How much frustration a ferromagnet on a modulated body-centred cubic lattice survives, J = (−1, −0.5, J₃)

Spins 1/2 sit on an infinite body-centred cubic lattice with a periodic pattern of couplings. Its 3D cell has two sites (A1, A2), and A1(1,0,0) is A1 shifted by (1,0,0) cells. Each cell's eight bonds form three symmetry classes:
class 1, J₁ = −1: A1–A1(1,0,0), A2–A2(0,1,0) (making chains)
class 2, J₂ = −0.5: A1–A2, A1–A2(0,0,−1), A1–A2(1,1,0), A1–A2(1,1,−1) (making sheets)
class 3, J₃ > 0: A1–A1(0,1,0), A2–A2(1,0,0) (making chains)
H = Σ J Sᵢ·Sⱼ counts each bond once, with ħ = 1. Bound J₃*, the largest J₃ at which the fully polarized state is a ground state.

Bounds are rounded outwards (lower ones down, upper ones up), and a tiny safety margin can shift even round values. Gaps and percentages come from the printed bounds.

Let p₁, p₂, p₃ average the singlet projector Π = 1/4 − S·S by class. A cell's energy exceeds the polarized state's by 2p₁ + 2p₂ − 2J₃p₃. Three spins obey aΠ₁₂ + bΠ₂₃ ≥ Π₁₃/(1/a + 1/b) for a, b > 0, like conductances in series. The path A1–A2(1,1,0)–A2(1,2,0)–A1(0,1,0) spans a class-3 bond. Sharing each ferromagnetic coupling among that path's symmetry copies gives 1 to its one class-1 bond and 1/2 to each of its two class-2 bonds. So J₃* ≥ 1/(1 + 2 × 2) = 1/5.

To test a magnon, tilt the spins by small angles proportional to u = 1, 0 on A1, A2, changing sign with each step along the second axis. A bond's Π is then proportional to (Δu)², and by class Σ(Δu)² is 0, 4 × 1² = 4 and 4. So J₃* ≤ (0.5 × 4)/4 = 1/2 = 0.5.

Each of these optimized states lies below the polarized one for J₃ over its entry, by interval arithmetic.
state | J₃* ≤
eight unentangled spins, repeated by (1,0,1) (1,0,−1) (0,2,0), with p₃ = 0.50 | 0.501
one 16-site cluster, repeated by (2,2,0) (1,−1,1) (1,−1,−1), with p₃ = 0.58 | 0.457
one 16-site cluster joined by four 4-site gates, repeated by (2,0,0) (1,2,1) (1,2,−1), with p₃ = 0.60 | 0.442
A search for compact bound states of two, three or four magnons found none that beats one magnon.

Spread the coefficients of 2p₁ + 2p₂ − 2J₃p₃ over a cluster to make an operator W, perhaps with added terms whose weights cancel over equivalent places. If W ≥ 0, then summing its symmetry copies shows that no state lies below the polarized one, so J₃* ≥ J₃. Here are six of 50 clusters tried with tuned weights, each the best trade-off of bound and simplicity in its size range, except V, picked as a weaker contrast:
I, a class-2 bond with four of its 14 neighbours: A1, A2, A1(0,−1,0), A2(1,0,0), A1(−1,−1,0), A2(1,1,0)
II, a square with four of its 22 neighbours: A1, A2, A2(1,0,0), A1(1,0,0), A1(0,−1,0), A2(1,1,0), A1(−1,−1,0), A1(1,1,0)
III, a square with seven of its 22 neighbours: A1, A2, A2(1,0,0), A1(1,0,0), A1(0,−1,0), A2(1,1,0), A1(−1,−1,0), A2(0,1,0), A1(−1,0,0), A1(1,1,0), A1(0,1,0)
IV, a square with nine of its 22 neighbours: A1, A2, A2(1,0,0), A1(1,0,0), A1(0,−1,0), A2(1,1,0), A1(−1,−1,0), A2(0,1,0), A1(−1,0,0), A1(1,1,0), A1(0,1,0), A2(1,0,−1), A2(0,0,−1)
V, A1 with its eight neighbours and four further sites: A1, A1(0,1,0), A1(0,−1,0), A1(1,0,0), A1(−1,0,0), A2, A2(0,0,−1), A2(1,1,0), A2(1,1,−1), A2(1,0,0), A2(0,1,0), A2(1,0,−1), A2(0,1,−1)
VI, A1 with its eight neighbours and six further sites: A1, A1(0,1,0), A1(0,−1,0), A1(1,0,0), A1(−1,0,0), A1(1,1,0), A1(−1,−1,0), A2, A2(0,0,−1), A2(1,1,0), A2(1,1,−1), A2(1,0,0), A2(0,1,0), A2(1,0,−1), A2(0,1,−1)
The table has the best J₃ at which a search by Newton's method certified each, to 0.001, with the number of free weights in brackets.
cluster | sites | equal weights | tuned weights | added pair terms | added four-site terms | gap relative to 0.442 | seconds
I | 6 | 0.243 | 0.256 (2) | none free | none free | 42% | 0.3
II | 8 | 0.278 | 0.290 (9) | 0.303 (18) | 0.312 (90) | 29% | 1
III | 11 | 0.295 | 0.311 (7) | 0.339 (16) | not run | 23% | 2
IV | 13 | 0.287 | 0.316 (22) | 0.343 (59) | not run | 22% | 48
V | 13 | 0.157 | 0.199 (4) | 0.338 (11) | not run | 24% | 5
VI | 15 | 0.296 | 0.322 (7) | 0.349 (17) | not run | 21% | 34

At J₃ = 0.32, number the sites of VI from 1 to 15 and share out these weights evenly:
Π, class 1, total 2: 0.78 over 1–4, 1–5; 0.69 over 2–6, 3–7; 0.53 over 8–13, 9–15, 10–12, 11–14
Π, class 2, total 2: 0.74 over 1–8, 1–9, 1–10, 1–11; 0.36 over 2–13, 2–15, 3–12, 3–14; 0.39 over 4–12, 4–14, 5–13, 5–15; 0.51 over 6–10, 6–11, 7–8, 7–9
Π, class 3, total −0.64: −0.28 over 1–2, 1–3; −0.18 over 4–6, 5–7; −0.18 over 8–12, 9–14, 10–13, 11–15
Interval Cholesky factorization proves W ≥ 0.0024 outside the polarized multiplet, where it vanishes, so J₃* ≥ 0.32. The table's 0.322 comes from a separate certificate at that J₃, with the weights tuned to seven decimals.

The best lower bound is the table's entry for VI with added pair terms, whose certificate isn't printed. So 0.349 ≤ J₃* ≤ 0.442. Cluster VI closes 62% of the distance from 0.2 to 0.442. The softest single magnon found would put the threshold at 0.500, which the state of one 16-site cluster joined by four 4-site gates proves too high by at least 0.058.